Building Bazley's bound for ¹A′, ³A′ and ³A″ in BeH₂⁴⁺ (triangle with sides R and 3R/2 at 90°, R = 1.25 bohr)

Two electrons move in the continuum around fixed nuclei: H(1) is a distance R from H(2) and Be is 3R/2 from it, at an angle of 90°, where R = 1.25. In atomic units Ĥ = h₁ + h₂ + 1/r₁₂, with h = −∇²/2 − 1/r_H(1) − 1/r_H(2) − 4/r_Be. Energies omit the nuclear repulsion, 1/1.25 + 4/1.875 + 4/2.2535 ≈ 4.708. The point group is Cs, with H(1) at (1.63, 0, 0), H(2) at (0.83, −0.96, 0) and Be at (−0.61, 0.24, 0). In each of the sectors ¹A′ (totally symmetric), ³A′ and ³A″ (transforming like z), the levels are E₀ ≤ E₁ ≤ …, with each multiplet counted once. Which configurations carry the lower bound on E₀?

Bounds are rounded outwards (lower ones down, upper ones up). Gaps and percentages come from the printed numbers.

The states of h below −1.59 are counted by the eigenvalues above 1 of its Birman–Schwinger kernel. Expanding that in 1518 Sturmians, with a bound on the rest, shows that eigenvalue number 12 is at most 0.969, so there are only 11: 8×a′ + 3×a″. Gaussian orbitals |i⟩ approximate those, and 11×a′ + 4×a″ more, marked °, allow for correlation. Bounds on their residuals prove h ≥ Σ eᵢ|i⟩⟨i| − 1.59(1 − P), where P projects on all 26. These are the main ones used below, with their radius about the centre of charge, their mean inverse distance from each kind of centre (which shows where they sit) and their e:

orbital | √⟨r²⟩ | ⟨1/r_H(1)⟩ | ⟨1/r_H(2)⟩ | ⟨1/r_Be⟩ | e
1a′ | 0.782 | 0.45 | 0.54 | 4.00 | −8.981
2a′ | 1.27 | 0.86 | 1.11 | 0.82 | −3.603
3a′ | 1.41 | 0.50 | 0.56 | 0.98 | −2.968
1a″ | 1.40 | 0.45 | 0.52 | 1.01 | −2.927
4a′ | 1.8 | 0.34 | 0.39 | 1.04 | −2.718
5a′ | 1.7 | 0.97 | 0.81 | 0.78 | −2.456
2a″ | 2.1 | 0.56 | 0.60 | 0.55 | −1.887
7a′ | 2.6 | 0.45 | 0.52 | 0.48 | −1.716
4a″° | 2.0 | 0.41 | 0.49 | 0.75 | −1.427
10a′° | 2.3 | 0.35 | 0.40 | 0.80 | −1.258
11a′° | 2.2 | 0.57 | 0.72 | 0.76 | −1.132
5a″° | 1.6 | 0.46 | 0.53 | 1.14 | −0.563
14a′° | 2.0 | 0.76 | 0.69 | 0.88 | −0.538
7a″° | 1.1 | 0.45 | 0.54 | 2.51 | 1.962
19a′° | 1.0 | 0.44 | 0.53 | 5.92 | 4.650

Without repulsion a configuration has its bare energy, the sum of its e. A state with an electron outside P is only known to lie above −8.981 − 1.59 = −10.571, a ceiling on every bound from these orbitals. Bazley's projection restores part of the repulsion: by Cauchy–Schwarz, 1/r₁₂ is at least the operator that is (Q r₁₂ Q)⁻¹ on a set Q of configurations and 0 elsewhere, so that replacement lowers every level. A bound is set either by an eigenvalue of the matrix inside Q or by something left outside. Q starts from the lowest configuration. Each later step adds the lowest one outside if that holds the bound down, and otherwise the one that gains most at that step. The first few give a certificate: with their bare energies D on a diagonal and a rounded matrix M ≥ Q r₁₂ Q, completing squares in D + M⁻¹ − x leaves as many negative ones as there are eigenvalues below x. That is done with the exact M⁻¹ and shown rounded, without terms under 0.0005, and rounding M and x can leave it a little below the table's row for the same configurations. The conclusions use each table's last row, and not these short certificates.

¹A′ has 19·20/2 (a′⊗a′) + 7·8/2 (a″⊗a″) = 218 configurations. From above, 128 correlated Gaussians give −15.6160, which leaves 2.3460 to recover from bare (1a′)².

added to Q | its bare energy | bound set by | E₀ ≥ | recovered
(1a′)² | −8.981 − 8.981 = −17.962 | Q's matrix | −16.135 | 77.9%
1a′ 19a′° | −8.981 + 4.650 = −4.331 | Q's matrix | −16.087 | 79.9%
1a′ 4a′ | −8.981 − 2.718 = −11.699 | Q's matrix | −16.041 | 81.9%
1a′ 10a′° | −8.981 − 1.258 = −10.239 | Q's matrix | −16.017 | 82.9%
1a′ 11a′° | −8.981 − 1.132 = −10.113 | Q's matrix | −15.991 | 84.0%
1a′ 5a′ | −8.981 − 2.456 = −11.437 | Q's matrix | −15.975 | 84.7%
1a′ 2a′ | −8.981 − 3.603 = −12.584 | Q's matrix | −15.947 | 85.9%
all 218 |  | Q's matrix | −15.781 | 93.0%

For the first three, with x = −16.044:

rows of M | rows of M⁻¹, to four decimals | diagonal of D + M⁻¹ − x
0.548  −0.103  −0.124 | 1.9360  0.3428  0.2066 | 0.0180
−0.103  0.660  −0.130 | 0.3428  1.6045  0.1822 | 13.3175
−0.124  −0.130  1.378 | 0.2066  0.1822  0.7615 | 5.1065

The quadratic form is about 13.318(v₂ + 0.026v₁ + 0.014v₃)² + 5.104(v₃ + 0.040v₁)² + 0.0012v₁². Outside Q nothing is below 1a′ 2a′ at −12.584, so E₀ ≥ −16.044, against the table's −16.041.

³A′ has 19·18/2 (a′⊗a′) + 7·6/2 (a″⊗a″) = 192 configurations. From above, 256 correlated Gaussians give −11.9130, which leaves 0.6710 to recover from bare 1a′ 2a′.

added to Q | its bare energy | bound set by | E₀ ≥ | recovered
1a′ 2a′ | −8.981 − 3.603 = −12.584 | Q's matrix | −11.974 | 90.9%
1a′ 5a′ | −8.981 − 2.456 = −11.437 | Q's matrix | −11.954 | 93.9%
1a′ 7a′ | −8.981 − 1.716 = −10.697 | 1a′ 3a′ | −11.949 | 94.6%
1a′ 3a′ | −8.981 − 2.968 = −11.949 | Q's matrix | −11.948 | 94.8%
1a′ 11a′° | −8.981 − 1.132 = −10.113 | Q's matrix | −11.944 | 95.4%
2a′ 4a′ | −3.603 − 2.718 = −6.321 | Q's matrix | −11.941 | 95.8%
1a′ 14a′° | −8.981 − 0.538 = −9.519 | Q's matrix | −11.939 | 96.1%
all 192 |  | Q's matrix | −11.919 | 99.1%

For the first three, with x = −11.949:

rows of M | rows of M⁻¹, to four decimals | diagonal of D + M⁻¹ − x
1.640  −0.460  −0.235 | 0.6587  0.1493  0.0491 | 0.0237
−0.460  1.973  0.172 | 0.1493  0.5436  −0.0222 | 1.0556
−0.235  0.172  2.627 | 0.0491  −0.0222  0.3865 | 1.6385

The quadratic form is about 1.639(v₃ + 0.030v₁ − 0.014v₂)² + 1.055(v₂ + 0.142v₁)² + 0.0009v₁². Outside Q nothing is below 1a′ 3a′ at −11.949, so E₀ ≥ −11.949.

³A″ has 19·7 (a′⊗a″) = 133 configurations. From above, 256 correlated Gaussians give −11.0632, which leaves 0.8448 to recover from bare 1a′ 1a″.

added to Q | its bare energy | bound set by | E₀ ≥ | recovered
1a′ 1a″ | −8.981 − 2.927 = −11.908 | Q's matrix | −11.151 | 89.6%
1a′ 4a″° | −8.981 − 1.427 = −10.408 | Q's matrix | −11.126 | 92.6%
1a′ 7a″° | −8.981 + 1.962 = −7.019 | Q's matrix | −11.116 | 93.8%
1a′ 2a″ | −8.981 − 1.887 = −10.868 | Q's matrix | −11.109 | 94.6%
1a″ 4a′ | −2.927 − 2.718 = −5.645 | Q's matrix | −11.105 | 95.1%
1a′ 5a″° | −8.981 − 0.563 = −9.544 | Q's matrix | −11.103 | 95.3%
4a′ 7a″° | −2.718 + 1.962 = −0.756 | Q's matrix | −11.101 | 95.5%
all 133 |  | Q's matrix | −11.074 | 98.7%

For the first three, with x = −11.117:

rows of M | rows of M⁻¹, to four decimals | diagonal of D + M⁻¹ − x
1.321  −0.370  −0.106 | 0.8211  0.1868  0.1470 | 0.0301
−0.370  1.771  −0.184 | 0.1868  0.6205  0.1622 | 1.3295
−0.106  −0.184  0.826 | 0.1470  0.1622  1.2656 | 5.3636

The quadratic form is about 5.364(v₃ + 0.027v₁ + 0.030v₂)² + 1.325(v₂ + 0.138v₁)² + 0.0010v₁². Outside Q nothing is below 1a′ 2a″ at −10.868, so E₀ ≥ −11.117, against the table's −11.116.

Taking out of the full Q every configuration with an orbital of one symmetry lowers the bounds by:

orbitals | ¹A′ | ³A′ | ³A″
a′ | 2.181 (to bare (1a′)²) | 0.665 (to bare 1a′ 2a′) | 0.834 (to bare 1a′ 1a″)
a″ | 0.032 | 0.002 | 0.834 (to bare 1a′ 1a″)

The full bounds took 16 s. In the vector that attains each (uncertified), the slack comes from the projected repulsion and from replacing h by e. Those two parts reach from the unrounded bound up to that vector's own true energy, and so need not add up to the gap to the Gaussians' upper bound. That gap is also given relative to the ionization energy (the ion's ground energy, from a separate trial function, less this level's upper bound: −8.979 + 15.616 = 6.637 for ¹A′, −8.979 + 11.913 = 2.934 for ³A′, −8.979 + 11.063 = 2.084 for ³A″).

sector | leading weights | true − projected repulsion | ⟨h₁ + h₂⟩ − bare | gap
¹A′ | (1a′)² 0.988, 1a′ 4a′ 0.0036, 1a′ 2a′ 0.0024 | 2.2572 − 2.0872 = 0.1700 | 0.0101 | 0.1650 (2.5%)
³A′ | 1a′ 2a′ 0.964, 1a′ 5a′ 0.029, 1a′ 7a′ 0.0020 | 0.6228 − 0.6205 = 0.0023 | 0.0038 | 0.0060 (0.20%)
³A″ | 1a′ 1a″ 0.947, 1a′ 2a″ 0.028, 1a′ 4a″° 0.022 | 0.7697 − 0.7627 = 0.0070 | 0.0149 | 0.0108 (0.52%)